9 + 4 unequal charges on the sphere S² with the Yukawa repulsion exp(−2r)/r

13 classical particles lie on the unit sphere in ℝ³: 9 of kind A with charge q = 1 and 4 of kind B with charge q = 3. A pair at chord distance r has the energy qq′ times exp(−2r)/r. Enclose the lowest total energy E₀.

Bounds are rounded outwards (lower ones down, upper ones up). Unless stated otherwise, gaps come from the printed bounds.

Write exp(−2r)/r as f(t), with t = x·y = 1 − r²/2. The zonal polynomials of S² are P₁ = t, P₂ = (3t² − 1)/2, P₃ = (5t³ − 3t)/2, P₄ = (35t⁴ − 30t² + 3)/8, … By the addition theorem, Σ_ij z_i z_j P_k(t_ij) ≥ 0 for any weights z.

First take z = q. Then any h = Σ c_k P_k ≤ f with c₁, c₂, … ≥ 0 gives E₀ ≥ [441c₀ − 45h(1)]/2, as Σq = 21 and Σq² = 45. That is the Delsarte–Yudin problem for M = 49/5 ≈ 9.8 equal particles. If their low multipoles vanished, a particle's partners would have Σ t^j = M⟨t^j⟩ − 1, with the uniform average ⟨t^j⟩, that is −1, 2.2667, −1, 0.96, −1, … The best h of degree m touches f at the nodes t of their Gauss or Radau rule, with weights w, and proves 22.5 Σ w f. The table uses the unrounded t and w.
m | t (w) | f(t) | lower bound
1 | −0.114 (8.8) | 0.03387 | 6.70
2 | −1 (2.09), 0.162 (6.71) | 0.009158, 0.05804 | 9.19
3 | −0.671 (3.88), 0.326 (4.92) | 0.01414, 0.08441 | 10.57
4 | −1 (0.48), −0.578 (3.67), 0.346 (4.64) | 0.009158, 0.01613, 0.08882 | 10.70

A single h touches f at the same t for all pairs, whatever their charges. Instead give pairs of the kinds a and b their own h_ab = c_ab + Σ G_k[a, b] P_k ≤ f. If the matrices G_k are positive semidefinite, each multipole term T_k = ½ Σ_ij q_i q_j G_k[a_i, a_j] P_k(t_ij) is nonnegative, and E is a constant plus Σ_pairs qq′(f − h_ab) + Σ T_k. A certificate of degree 4, checked in interval arithmetic, is
h_AA = 0.11015 + 0.2183 P₁ + 0.1909 P₂ + 0.12 P₃ + 0.0464 P₄
h_AB = 0.09452 + 0.1643 P₁ + 0.1213 P₂ + 0.057 P₃ + 0.0142 P₄
h_BB = 0.07845 + 0.1237 P₁ + 0.0771 P₂ + 0.0271 P₃ + 0.0044 P₄
The G_k pass an exact positivity test, with determinants 9.2×10⁻⁶, 4.7×10⁻⁶, 3.0×10⁻⁶, 2.5×10⁻⁶. The constant is qq′c_ab for each pair, less ½q² Σ_k G_k[a, a] for each particle:
E₀ ≥ 36 × 0.11015 + 108 × 0.09452 + 54 × 0.07845 − 4.5 × 0.5756 − 18 × 0.2323 = 11.63826.

Semidefinite programs give the best certificates. The middle columns are the dual optimum's nearest shell with at least 0.05 partners, as t (partners), and are uncertified.
degree | A around A | A around B | B around B | lower bound | seconds
1 | −0.005 (8) | −0.101 (9) | −0.205 (3) | 6.78 | 0.07
2 | 0.317 (6.67) | 0.178 (6.2) | 0.018 (2.67) | 9.44 | 0.1
4 | 0.615 (3.33) | 0.38 (4.59) | 0.116 (1.95) | 11.646 | 0.2
5 | 0.629 (2.74) | 0.405 (4.83) | 0.115 (1.58) | 11.770 | 0.2
6 | 0.621 (2.63) | 0.422 (4.75) | 0.171 (1.2) | 11.8266 | 0.3
10 | 0.621 (2.36) | 0.423 (5.18) | 0.177 (0.83) | 11.8297 | 0.5
18 | 0.62 (2.38) | 0.424 (5.15) | 0.174 (0.85) | 11.8305 | 0.9

The best of 800 numerical descents (point group C3v) has its nearest pairs in these ranges (up to four in a row).
pairs | t (partners) | energy of all such pairs
A around A | 0.63 to 0.59 (2.67), −0.05 (0.67), −0.17 to −0.2 (2.67), −0.6 (1.33) | 2.9519
A around B | 0.48 to 0.41 (4.5), −0.31 (1.5), −0.46 (0.75), −0.86 to −0.92 (2.25) | 7.1302
B around B | 0.07 (1.5), −0.49 (1.5) | 1.7981
So 11.8305 ≤ E₀ ≤ 11.8802. Relative to the upper bound, the gap is 9.9% with a single h of degree 4, and with matrices 43% at degree 1, 21% at 2, 2.0% at 4, 0.93% at 5, 0.45% at 6, 0.43% at 10 and 0.42% at 18.

From unrounded values, the last gap comes from f − h on AB pairs (23%), T₁ (13%), T₄ (13%), f − h on BB pairs (12%) and other terms, each no larger (39% in all). In the degree-18 certificate, the top eigenvectors of G₁, G₂, …, times the charges, weight a B 2.16, 1.78, 1.27, 0.63, −0.2, −1.36 times as much as an A, against the charge ratio 3.